Pairing of 9 active electrons in shells of a circular disc: quasi-spin bounds

Above 14 frozen levels, the model keeps four levels at ε = 0, 1.2, 1.6, 2.6 (in model units), with room for 2, 2, 1, 2 time-reversed pairs. Of the 9 electrons, one in level 2 stays unpaired (seniority 1), and its fixed energy 1.2 is left out. With p_j pairs in level j, and S₊ = Σ S_j₊ creating a pair in any state,
H = 2.4 p₂ + 3.2 p₃ + 5.2 p₄ − G S₊S₋, G = 0.2.
Bound the lowest energy E in this sector.

After allowing for any numerical error, bounds are rounded outwards (lower ones down, upper ones up), and the terms that go into them to the safe side. Gaps come from the printed numbers, unless stated otherwise.

Blocking leaves Ω = 2, 1, 1, 2 places for 4 pairs. The levels are quasi-spins 1, 1/2, 1/2, 1, with S_j₊S_j₋ = p_j(Ω_j − p_j + 1). The Fermi sea p = (2, 1, 1, 0) gives E ≤ 5.6 − 0.2·(2·1 + 1·1 + 1·1) = 4.8. The total quasi-spin is ≤ 3, so its Casimir gives S₊S₋ ≤ 4·3 = 12 and E ≥ 5.6 − 0.2·12 = 3.2. The state φ that attains 12 fills each level to 2/3, and has energy (2/3)·16 − 2.4 ≤ 8.2667.

Schur complement. The state φ draws 4 of 6 places without replacement, so its energy variance is (4·2/5)·[70.08/6 − (16/6)²] ≤ 7.31023. Orthogonal to φ the quasi-spin is ≤ 2, so S₊S₋ ≤ 3·2 and H ≥ 5.6 − 0.2·6 = 4.4. With φ's energy rounded down, the lower root of (8.26666 − E)(4.4 − E) = 7.31023 gives E ≥ 3.0094.

Two-level pieces. Write H as a sum of three pieces, each with one step of the spectrum and a share of G, so that E is at least the sum of their minima. With q pairs above level k, a piece is tridiagonal in q, for two quasi-spins that Perron–Frobenius makes maximal.
k | piece | quasi-spins | q | lowest ≥
1 | 2.4 q − 0.002 S₊S₋ | 1, 2 | 2 to 4 | 4.78397
2 | 0.8 q − 0.018 S₊S₋ | 3/2, 3/2 | 1 to 3 | 0.68692
3 | 2 q − 0.18 S₊S₋ | 2, 1 | 0 to 2 | −0.91077
Piece 1 has diagonal (4.784, 7.184, 9.592) and off-diagonal −0.002·(√12, √8). Shifted by −4.78397, its pivots are 3.00×10⁻⁵, 0.800, 4.8 > 0.
Piece 2 has diagonal (0.692, 1.456, 2.292) and off-diagonal −0.018·(√12, √12). Shifted by −0.68692, its pivots are 0.00508, 0.00373, 0.56 > 0.
Piece 3 has diagonal (−0.72, 0.56, 2.56) and off-diagonal −0.18·(√8, √12). Shifted by 0.91077, its pivots are 0.191, 0.112, 0.0014 > 0.
Summing all three, E ≥ 4.5601.

Pair vibrations (RPA). Close the lowest three levels, with four pairs and energy 5.6. Let b = S_j₋/√Ω_j above and S_j₊/√Ω_j below. Then b†b is at most the number of excitations and [b, b†] ≤ 1, so Bogoliubov's sum of squares for true bosons, if stable, still bounds H from below. The modes solve
2/z + 1/(z − 2.4) + 1/(z − 3.2) + 2/(5.2 − z) = 1/0.2.
At z = 3.62336 the left side is at most 0.551974 + 0.817421 + 2.362056 + 1.268521 < 1/0.2, so this chemical potential is stable, and the roots below that are ≤ 0.36823, 2.59548 and 3.62336. Their shifts from the closed levels give the zero-point energy, so E ≥ 5.6 − (0.36823 − 0) − (2.59548 − 2.4) − (3.62336 − 3.2) ≥ 4.6129.

Cauchy–Schwarz. Here the hole ordering S₊S₋ = S₋S₊ + 2 does better. With weights w = 0.07692, 0.07143, 0.1, 0.75165 of sum 1, S₋S₊ ≤ Σ S_j₋S_j₊/w_j, so H ≥ Σ f_j(p_j) − 0.4 with convex f_j:
f₁ = −(0.2/0.07692)(p + 1)(2 − p), increments 0, 5.2002
f₂ = 2.4 p − (0.2/0.07143)(p + 1)(1 − p), increments 5.1999
f₃ = 3.2 p − (0.2/0.1)(p + 1)(1 − p), increments 5.2000
f₄ = 5.2 p − (0.2/0.75165)(p + 1)(2 − p), increments 5.2000, 5.7322
The 4 smallest increments end at 5.2000 (next: 5.2002) and give p = (1, 1, 1, 1), so E ≥ −5.20021 + 2.4 + 3.2 + 4.66783 − 0.4 ≥ 4.66762.

The projected BCS state (S₁₊ + 0.55 S₂₊ + 0.4 S₃₊ + 0.051 S₄₊)⁴|blocked⟩/4! has a squared norm of about 0.0513, the t⁴ coefficient of (1 + t)² (1 + 0.3025 t) (1 + 0.16 t) (1 + 0.002601 t)². It has ⟨p⟩ ≈ 1.99, 0.984, 0.969, 0.0572 and, from unrounded values, Σ 2ε_j⟨p_j⟩ ≤ 5.759361 and ⟨S₊S₋⟩ ≥ 5.436896, so E ≤ 5.759361 − 0.2·5.436896 ≤ 4.67199. Barta's least and greatest local energies Hψ/ψ for a converged ψ > 0 (8 components, 10 ms) give 4.67130 ≤ E ≤ 4.67131, with ⟨p⟩ ≈ 1.99, 0.983, 0.969, 0.0582. That upper bound is a gain of 0.12869 on the sea, of which this projected state misses 0.53%.

The column G = 0.2 gives the gap from each lower bound above to 4.67131, as a share of that gain. The other two use their own gains, and retuned, unrounded bounds.
method | G = 0.05 | G = 0.2 | G = 0.8 | time
Casimir | 5948% | 1143% | 132% | <1 ms
Schur | 19872% | 1291% | 51% | <1 ms
two-level pieces | 68% | 86% | 14% | 70 ms
bosons | 4.4% | 45% | 67% | 40 ms
Cauchy–Schwarz | 0.092% | 2.9% | 55% | 80 ms